Testing eleven moments of four fermion modes

The c are fermion operators, and n = c†c. Does any state have these means?
  (a) ⟨n₂⟩ = 0.05, ⟨n₃⟩ = 0.5, ⟨n₄⟩ = 0.95, ⟨n₁n₂⟩ = 0, ⟨n₁n₃⟩ = 0.05, ⟨c†₁c₂⟩ = 0.15, ⟨c†₁c₃⟩ = 0.45, ⟨c†₂c₃⟩ = 0.15, ⟨n₁c†₂c₃⟩ = 0.2, ⟨n₄c†₁c₂⟩ = 0.15, ⟨n₄c†₁c₃⟩ = 0.45
  (b) ⟨n₂⟩ = 0.7, ⟨n₃⟩ = 0.3, ⟨n₄⟩ = 0.7, ⟨n₁n₂⟩ = 0.2, ⟨n₁n₃⟩ = 0.05, ⟨c†₁c₂⟩ = 0.2, ⟨c†₁c₃⟩ = 0.1, ⟨c†₂c₃⟩ = −0.2, ⟨n₁c†₂c₃⟩ = −0.3, ⟨n₄c†₁c₂⟩ = 0.15, ⟨n₄c†₁c₃⟩ = −0.3
  (c) ⟨n₂⟩ = 0.7, ⟨n₃⟩ = 0.5, ⟨n₄⟩ = 0.75, ⟨n₁n₂⟩ = 0.05, ⟨n₁n₃⟩ = 0.15, ⟨c†₁c₂⟩ = 0.45, ⟨c†₁c₃⟩ = 0.25, ⟨c†₂c₃⟩ = 0.05, ⟨n₁c†₂c₃⟩ = −0.05, ⟨n₄c†₁c₂⟩ = −0.1, ⟨n₄c†₁c₃⟩ = 0.1
  (d) ⟨n₂⟩ = 0.56, ⟨n₃⟩ = 0.44, ⟨n₄⟩ = 0.44, ⟨n₁n₂⟩ = 0.36, ⟨n₁n₃⟩ = 0.36, ⟨c†₁c₂⟩ = 0.3, ⟨c†₁c₃⟩ = −0.16, ⟨c†₂c₃⟩ = 0.28, ⟨n₁c†₂c₃⟩ = 0.36, ⟨n₄c†₁c₂⟩ = −0.12, ⟨n₄c†₁c₃⟩ = −0.04

(a) For A = x₁ + x₂·c†₁c₂ + x₃·c†₁c₃ + x₄·n₄ with real x, every state has ⟨A†A⟩ = xᵀMx ≥ 0 (the G condition). Here Mᵢⱼ is the real part of ⟨Oᵢ†Oⱼ⟩, for the operators O in A. The given means are real, so the adjoint of each operator has the same mean:
  M₁₁ = 1; M₁₂ = ⟨c†₁c₂⟩; M₁₃ = ⟨c†₁c₃⟩; M₁₄ = ⟨n₄⟩
  M₂₂ = ⟨n₂⟩ − ⟨n₁n₂⟩; M₂₃ = ⟨c†₂c₃⟩ − ⟨n₁c†₂c₃⟩; M₂₄ = ⟨n₄c†₁c₂⟩
  M₃₃ = ⟨n₃⟩ − ⟨n₁n₃⟩; M₃₄ = ⟨n₄c†₁c₃⟩
  M₄₄ = ⟨n₄⟩
With the given numbers, M = [[1, 0.15, 0.45, 0.95], [0.15, 0.05, −0.05, 0.15], [0.45, −0.05, 0.45, 0.45], [0.95, 0.15, 0.45, 0.95]]. No principal 2 × 2 minor is negative. Completing squares,
  20xᵀMx = (3x₁ + x₂ − x₃ + 3x₄)² + 2(3x₁ + 2x₃ + 3x₄)² − 8(x₁ + x₄)² + x₁².

The squared forms are independent, so a negative coefficient makes xᵀMx negative for some x, and no state has these means. For example, A = −n₄ + 2c†₁c₂ + c†₁c₃ demands 4⟨n₂⟩ + ⟨n₃⟩ + ⟨n₄⟩ + 4⟨c†₂c₃⟩ − 4⟨n₁n₂⟩ − ⟨n₁n₃⟩ − 4⟨n₁c†₂c₃⟩ − 4⟨n₄c†₁c₂⟩ − 2⟨n₄c†₁c₃⟩ ≥ 0, but 4·0.05 + 0.5 + 0.95 + 4·0.15 − 0.05 − 4·0.2 − 4·0.15 − 2·0.45 = −0.1.

(b) With the given numbers, M = [[1, 0.2, 0.1, 0.7], [0.2, 0.5, 0.1, 0.15], [0.1, 0.1, 0.25, −0.3], [0.7, 0.15, −0.3, 0.7]]. Completing squares,
  20xᵀMx = (1/5)(2x₁ + 2x₂ + 5x₃ − 6x₄)² + (1/170)(82x₁ + 27x₂ + 34x₄)² + (167/34)(−2x₁ + x₂)² − 40x₁².

No state has these means: A = 1 − n₄ − c†₁c₃ demands 1 + ⟨n₃⟩ − ⟨n₄⟩ − 2⟨c†₁c₃⟩ − ⟨n₁n₃⟩ + 2⟨n₄c†₁c₃⟩ ≥ 0, but 1 + 0.3 − 0.7 − 2·0.1 − 0.05 + 2·(−0.3) = −0.25.

(c) With the given numbers, M = [[1, 0.45, 0.25, 0.75], [0.45, 0.65, 0.1, −0.1], [0.25, 0.1, 0.35, 0.1], [0.75, −0.1, 0.1, 0.75]]. Completing squares,
  20xᵀMx = (1/7)(5x₁ + 2x₂ + 7x₃ + 2x₄)² + (1/609)(53x₁ + 87x₂ − 18x₄)² + (1/11687)(439x₁ + 403x₄)² − (5651/1209)x₁².

No state has these means: A = 1 − n₄ − c†₁c₂ demands 1 + ⟨n₂⟩ − ⟨n₄⟩ − 2⟨c†₁c₂⟩ − ⟨n₁n₂⟩ + 2⟨n₄c†₁c₂⟩ ≥ 0, but 1 + 0.7 − 0.75 − 2·0.45 − 0.05 + 2·(−0.1) = −0.2.

(d) With the given numbers, M = [[1, 0.3, −0.16, 0.44], [0.3, 0.2, −0.08, −0.12], [−0.16, −0.08, 0.08, −0.04], [0.44, −0.12, −0.04, 0.44]]. Completing squares,
  50xᵀMx = (−4x₁ − 2x₂ + 2x₃ − x₄)² + (1/6)(7x₁ + 6x₂ − 8x₄)² + (1/93)(82x₁ + 31x₄)² − (2881/62)x₁².

No state has these means: A = 1 − n₄ − c†₁c₂ demands 1 + ⟨n₂⟩ − ⟨n₄⟩ − 2⟨c†₁c₂⟩ − ⟨n₁n₂⟩ + 2⟨n₄c†₁c₂⟩ ≥ 0, but 1 + 0.56 − 0.44 − 2·0.3 − 0.36 + 2·(−0.12) = −0.08.